The Neumann gap of a polyomino of 15 squares

· · · · A · · ·
· · · · B · · ·
· · · C D · · ·
· · · E F G H I
J K L M · · N ·
· · · O · · · ·

With ∂ψ/∂n = 0 on the boundary of these 15 unit squares, the continuum −∇² has λ₁ = 0. Bound λ₂. Refine the bounds with high-order elements.

Bounds are rounded outwards (lower ones down, upper ones up). Widths come from the printed bounds.

Let m be the mean of ψ on a square. Over adjacent pairs, Σ(m − m′)² ≤ ∫|∇ψ|², and the variance within the squares is at most ∫|∇ψ|²/π². Adding the variances between and within them gives 1/λ₂ ≤ 1/a + 1/π², where a is the gap of the squares' graph Laplacian.

Dropping DF leaves a tree. Join every pair of squares by its path. By Cauchy–Schwarz, 15/a is at most the largest total length of the paths through one link.

link | smaller side | sizes | each side's summed distances to it | total length
EF | FGHIN | 5, 10 | 9, 22 | 5×10 + 10×9 + 5×22 = 250
EM | JKLMO | 5, 10 | 7, 24 | 5×10 + 10×7 + 5×24 = 240
FG | GHIN | 4, 11 | 5, 32 | 4×11 + 11×5 + 4×32 = 227
CE | ABCD | 4, 11 | 6, 26 | 4×11 + 11×6 + 4×26 = 214
GH | HIN | 3, 12 | 2, 43 | 3×12 + 12×2 + 3×43 = 189
CD | ABD | 3, 12 | 3, 37 | 3×12 + 12×3 + 3×37 = 183
LM | JKL | 3, 12 | 3, 35 | 3×12 + 12×3 + 3×35 = 177
BD | AB | 2, 13 | 1, 49 | 2×13 + 13×1 + 2×49 = 137
KL | JK | 2, 13 | 1, 47 | 2×13 + 13×1 + 2×47 = 133
AB | A | 1, 14 | 0, 62 | 14 + 62 = 76
JK | J | 1, 14 | 0, 60 | 14 + 60 = 74
HI | I | 1, 14 | 0, 56 | 14 + 56 = 70
HN | N | 1, 14 | 0, 56 | 14 + 56 = 70
MO | O | 1, 14 | 0, 40 | 14 + 40 = 54

So a ≥ 3/50 and λ₂ ≥ 0.0596. The full Laplacian has the diagonal (1, 2, 2, 3, 3, 3, 2, 3, 1, 1, 2, 2, 3, 1, 1). With 0.103 taken off it, the pivots are 0.897, 0.782, 1.90, 1.09, 2.12, 0.941, 0.834, 1.70, 0.308, 0.897, 0.782, 0.619, −1.75, 0.524, 0.0048. Only M's is negative, so a > 0.103 and λ₂ ≥ 0.101. From above, try a bilinear ψ with these corner values:

  ·   ·   ·   ·  −4  −4   ·   ·   ·
  ·   ·   ·   ·  −4  −4   ·   ·   ·
  ·   ·   ·  −1  −3  −3   ·   ·   ·
  ·   ·   ·   1  −1  −6 −15 −19 −21
 24  22  18   9   3  −7 −16 −19 −21
 24  22  17  12  11   · −19 −19   ·
  ·   ·   ·  12  12   ·   ·   ·   ·

Summed from A to O, ∫|∇ψ|² = (0 + 6 + 48 + 64 + 328 + 376 + 492 + 76 + 24 + 24 + 124 + 316 + 280 + 36 + 4)/6 = 1099/3, ∫ψ² = (576 + 444 + 60 + 406 + 484 + 454 + 4602 + 10750 + 14412 + 19056 + 14104 + 7210 + 2890 + 12006 + 4972)/36 = 46213/18 and ∫ψ = −3/4. Without its mean, ψ gives λ₂ ≤ 0.143. On triangles of diameter h, Crouzeix–Raviart elements with Liu's correction, and conforming linear ones, give these lower and upper bounds:

h | edges | lower | upper | width/upper | time
1 | 105 | 0.114 | 0.145 | 21% | 8 ms
1/2 | 390 | 0.122 | 0.135 | 9.6% | 20 ms
1/4 | 1500 | 0.1258 | 0.1307 | 3.7% | 30 ms
1/8 | 5880 | 0.1272 | 0.1292 | 1.5% | 0.2 s (also bounding λ₃ to λ₆)

The finest mesh also proves λ₃ ≥ ρ = 0.221. For a normalized trial state u of energy Λ < ρ and a field σ with div σ = −Λu and σ·n = 0 on the walls, let η² = ∫|σ − ∇u|². Lehmann–Goerisch gives 1/λ₂ ≤ 1/Λ + ρη²/(Λ²(ρ − Λ)).

degree | triangles | η² | lower | upper Λ | width/upper | time
2 | 60 | 0.00385 | 0.1220 | 0.1309 | 6.8% | 20 ms
3 | 228, graded | 4.9×10⁻⁵ | 0.12811 | 0.12823 | 0.094% | 30 ms
4 | 396, graded | 1.33×10⁻⁶ | 0.1281906 | 0.1281938 | 0.0025% | 70 ms